Four neutrons in the 0h11/2 shell with a Gaussian force: bounds on the lowest I = 2 level

Four neutrons occupy one j = 11/2 orbit, a finite basis of 12 states, as in the simplest model of ¹²⁴Sn on a ¹²⁰Sn core. In MeV,
H = −2 n₀ − 0.42 n₂ − 0.22 n₄ − 0.14 n₆ − 0.08 n₈ − 0.04 n₁₀,
where n_J counts the pairs of angular momentum J = 0, 2, …, 10. The pair energies come, scaled and rounded, from an attraction ∝ exp(−r²/μ²) in even partial waves, and a repulsion half as strong in odd ones, with μ = 0.5 in units of the oscillator length. Bound E, the lowest of the three levels with total spin I = 2.

Bounds are rounded outwards (lower ones down, upper ones up), and the certificate's collected terms down. Gaps and percentages come from the printed numbers.

⟨H⟩ depends only on the mean n_J ≥ 0, so minimizing it under any conditions that every state obeys bounds E from below. There are 4·3/2 = 6 pairs, so E ≥ 6·(−2) = −12. Written as a sum over pairs, I² fixes X = 6 n₂ + 20 n₄ + 42 n₆ + 72 n₈ + 110 n₁₀ at I(I + 1) + 4·2·j(j + 1) = 6 + 286 = 292. These sum rules give −6.798, at n₀ = 184/55 and n₁₀ = 146/55.

The square of the rank-k multipole operator (k = 2, …, 11) can't be negative. Recoupled into pairs, it is G_k = 4 + 2 Σ R_k(J) n_J ≥ 0, with R_k(J) = −12{11/2 11/2 J; 11/2 11/2 k} (a 6j symbol). With v particles unpaired (the seniority), the quasi-spin Casimir gives n₀ = (4 − v)(10 − v)/24. The levels divide into 1 with v = 2 and 2 with v = 4, so n₀ ≤ 2/3.

Of these 11 inequalities the minimum violates six. Each step imposes the violated one that raises the bound most. Only the closest runners-up are named, and bounds come from the unrounded minima.
1. Imposing n₀ ≤ 2/3 gives E ≥ −2.624, at n₀ = 2/3, n₂ = 17/6 and n₁₀ = 5/2. In its place, G₁₁ (which was −2.7) would give −4.307, G₃ (which was −5.0) would give −4.565 and G₅ (which was −4.5) would give −4.855.
2. G₃ = 4 − (6006 n₀ + 3198 n₂ − 1058 n₄ − 2730 n₆ + 294 n₈ + 2574 n₁₀)/3003 is −2.49 there. Imposing G₃ ≥ 0 gives E ≥ −2.429, at n₀ = 2/3, n₂ = 83/42, n₆ ≈ 1.31 and n₁₀ ≈ 2.05. In its place, G₁₁ (which was −0.76) would give −2.472.
Now all 11 hold. For a certificate, subtract the conditions with rounded multipliers, collect terms, and give all 6 pairs the lowest coefficient:
H ≥ H − 1.49 (2/3 − n₀) − 0.0781 G₃ − 0.0035 (X − 292)
≥ −0.2838 − 0.3538 n₀ − 0.3579 n₂ − 0.3176 n₄ − 0.3580 n₆ − 0.3244 n₈ − 0.3581 n₁₀
≥ −0.2838 − 6·0.3581 ≥ −2.433. The unrounded certificate, which isn't printed, proves the stronger −2.429.
Leaving out one group at a time, the linear program falls to −3.828 without seniority and to −2.624 without the odd-rank G_k, and can spare the even-rank G_k.

Trial states in this sector bound E from above. One of greatest G₂, with n_J ≈ 0.55, 1.07, 1.62, 0.71, 0.07, 1.99, gives E ≤ −2.086. The best I = 2 vector in 31 determinants (8 ms), with n_J ≈ 0.67, 1.23, 0.95, 0.80, 0.69, 1.66, gives E ≤ −2.293. (The state of seniority 2 does as well, to three decimals.) The best vector's excess of 0.140 MeV over −2.433 comes from the certificate's terms (multiplier times value in the unrounded state), led by 0.0781·0.935 for G₃ (52%), 0.0405·0.954 for n₄ (28%), 0.0337·0.691 for n₈ (17%) and 0.0043·0.667 for n₀ (2%). The other 1% is rounding and smaller terms.

For O of the form a†a†a† (T1) or a†a†a (T2), the three-body terms of O†O + OO† ≥ 0 cancel, which leaves 28 matrix conditions on the n_J, of size ≤ 6. Step 2 violates twelve, above all T2 at rank 5/2. That one implies −102 n₀ − 35 n₂ + 205 n₄ + 35 n₆ + 92 n₈ − 42 n₁₀ ≥ 0, where step 2 has −177, and this cut alone gives −2.391. With all 28, a minimum (uncertified) has n_J ≈ 0.67, 1.45, 0.65, 0.99, 0.45, 1.78.
conditions | E ≥ | gap | time
sum rules | −6.798 | 328% | <1 ms
linear program | −2.429 | 9.9% | <1 ms
+ T1 | −2.429 | 9.9% | 20 ms
+ T2 | −2.335 | 3.1% | 40 ms
Gaps to the upper bound are shares of the 1.375 MeV of binding below −0.918, the mean energy of all states. So −2.335 ≤ E ≤ −2.293 MeV, with the lower bound from the T2 row, whose own certificate isn't printed.

Nearby spins have these numbers of levels, two lower bounds and upper bound.
I | levels | linear program | + T1, T2 | E ≤
0 | 2 | −3.88 | −3.88 | −3.87
2 | 3 | −2.43 | −2.34 | −2.29
3 | 1 | −1.42 | −1.31 | −0.96
4 | 4 | −2.38 | −2.30 | −2.09
5 | 2 | −1.36 | −1.25 | −1.00
6 | 4 | −2.31 | −2.22 | −2.01
7 | 2 | −1.27 | −1.16 | −0.95
8 | 4 | −2.20 | −2.11 | −1.95
The ground state lies at or below −3.87. Run on all 15 possible spins, listed or not, the linear program proves that it has I = 0, the least bound among the rest being −2.43 at I = 2.